Stability against breakup of t π⁺ d̄ d̄

Four point charges move in continuous three-dimensional space, with H = Σ pᵢ²/2mᵢ + Σᵢ<ⱼ qᵢqⱼ/rᵢⱼ and ħ = 1. Particles 1 to 4 are t, d̄, d̄, π⁺, with charges +1, −1, −1, +1 and masses 26.58, 17.75, 17.75, 1.321 in muon masses, so that energies are in muonic hartree. Only Coulomb forces act, and nothing decays. E is the bottom of the spectrum, at zero total momentum, with identical particles symmetric in space. Labels such as 12 name groups of particles. Is there a bound state, and by how much?

All bounds are rounded outwards (lower ones down, upper ones up), with T and the required −V rounded up. Percentages come from the printed numbers and, except the first trial function's, are rounded down.

By the HVZ theorem the continuum starts at the lowest breakup into two fragments. A trial energy proves binding only against lower bounds on those. A fragment with no attraction counts as 0, and a pair with attraction −g/r and ν = 1/mᵢ + 1/mⱼ has −g²/(2ν). Triples are bounded below by a verified local energy (Barta) or by their pairs. Upper bounds come from Gaussians or from their own breakups. Rounded outwards:
12 (t d̄), 13: g = 1, ν = 1/26.58 + 1/17.75, energy [−5.3214, −5.3213]
24 (d̄ π⁺), 34: g = 1, ν = 1/17.75 + 1/1.321, energy [−0.6148, −0.6147]
123 (t d̄ d̄): [−5.5945, −5.5639], at least 4.5% below its pair 12
124 (t d̄ π⁺), 134: [−5.3292, −5.3213], not shown to be below its pair 12
234 (d̄ d̄ π⁺): [−0.6861, −0.6844], at least 11% below its pair 24

The breakups, up to symmetry, are:
fragments | their charges | energy
12 + 34 | 0, 0 | [−5.9362, −5.9360]
123 + 4 | −1, +1 | [−5.5945, −5.5639]
124 + 3 | +1, −1 | [−5.3292, −5.3213]
234 + 1 | −1, +1 | [−0.6861, −0.6844]
14 + 23 | +2, −2 | 0
The lowest is 12 + 34.

A first trial function is exp(−Σ aᵢⱼrᵢⱼ²), with a₁₂ = a₁₃ = 13, a₂₄ = a₃₄ = 0.21 and the rest zero. Its kinetic energy is (3/2)Σaν ≈ (3/2)(2 × 13 × 0.09396 + 2 × 0.21 × 0.8133) ≈ 4.18. Each ⟨1/r⟩ is √(8/(πΩ)), where Ω is the pair's resistance in a network of conductances aᵢⱼ: Ω₁₂ = Ω₁₃ = 0.07631, Ω₁₄ = 2.419, Ω₂₃ = 0.1514, Ω₂₄ = Ω₃₄ = 2.419. The potential energy is −2 × 5.777 + 1.026 + 4.101 − 2 × 1.026 ≈ −8.48. The total, about −4.30, is 28% short of −5.9362.

Sums of such Gaussians, symmetrized and with every aᵢⱼ locally optimized as a random search adds terms, under a growing cap on their widths, give in ball arithmetic the upper bounds U. Margins are relative, and rounded down.
Gaussians | U | margin below −5.9362 | seconds
1 | −5.18 | −12.8% | 0.05
3 | −5.92 | −0.273% | 0.2
8 | −6.12 | 3.09% | 0.6
20 | −6.1731 | 3.99% | 2.1
60 | −6.1853 | 4.19% | 5.8
200 | −6.1861 | 4.20% | 22

U first passes −5.9362 with eight Gaussians. The system is bound, by at least 0.249. A separate splitting of H into triples gives E ≥ −6.748, so the binding energy is at most 0.812.

In the last trial state (⟨1/r⟩ is rounded so as to raise the energy, and ⟨r⟩ is uncertified):
pairs | qᵢqⱼ | ⟨1/r⟩ | ⟨r⟩ | ⟨r⟩ of the pair alone
12, 13 | −1 | 7.2117 | 0.261 | 0.141
14 | +1 | 1.1452 | 1.24 | –
23 | +1 | 3.2802 | 0.410 | –
24, 34 | −1 | 1.1870 | 1.23 | 1.22
Its potential energy is thus V ≤ −12.372, and its kinetic energy is found to be T ≤ 58.831/m₁ + 30.115/m₂ + 30.115/m₃ + 0.76562/m₄. For other masses the same state, best dilated, gives E ≤ −V²/(4T). That proves binding if it's below each breakup whose fragments don't have opposite charges, since a 1/r tail binds any that do. For example:
change | T | E ≤ | those breakups ≥ | verdict
m₁ × 0.8 | 6.7396 | −5.677 | −5.452 (12 + 34) | bound
m₁ × 1.25 | 5.7436 | −6.662 | −6.400 (12 + 34) | bound
m₂ × 0.8 | 6.6104 | −5.788 | −5.926 (13 + 24) | undecided
m₂ × 1.25 | 5.8469 | −6.544 | −6.662 (12 + 34) | undecided
m₄ × 0.8 | 6.3311 | −6.044 | −5.821 (12 + 34) | bound
m₄ × 1.25 | 6.0703 | −6.303 | −6.077 (12 + 34) | bound
m₂ and m₃ × 0.8 | 7.0345 | −5.439 | −5.232 (12 + 34) | bound
m₂ and m₃ × 1.25 | 5.5076 | −6.947 | −6.670 (12 + 34) | bound
At the original masses it's enough that −V ≥ 12.120 > √(4 × 6.1862 × 5.9362). The repulsions add up to at most 4.426 and can only raise thresholds, so they could all be 5.6% stronger.

Suppose that only one level of the trial state's symmetry lay below ρ = −5.9362, which isn't proved. With the state's variance of 0.783 and ρ − U ≥ 0.249, Temple's inequality would give E ≥ −6.186147 − 0.783/0.249 ≥ −9.34, no better than −6.748. A further calculation, which weights the residual by the inverse kinetic energy (Lehmann and Goerisch), would give −6.18756. Without the hypothesis, this shows only that some level lies between that value and ρ.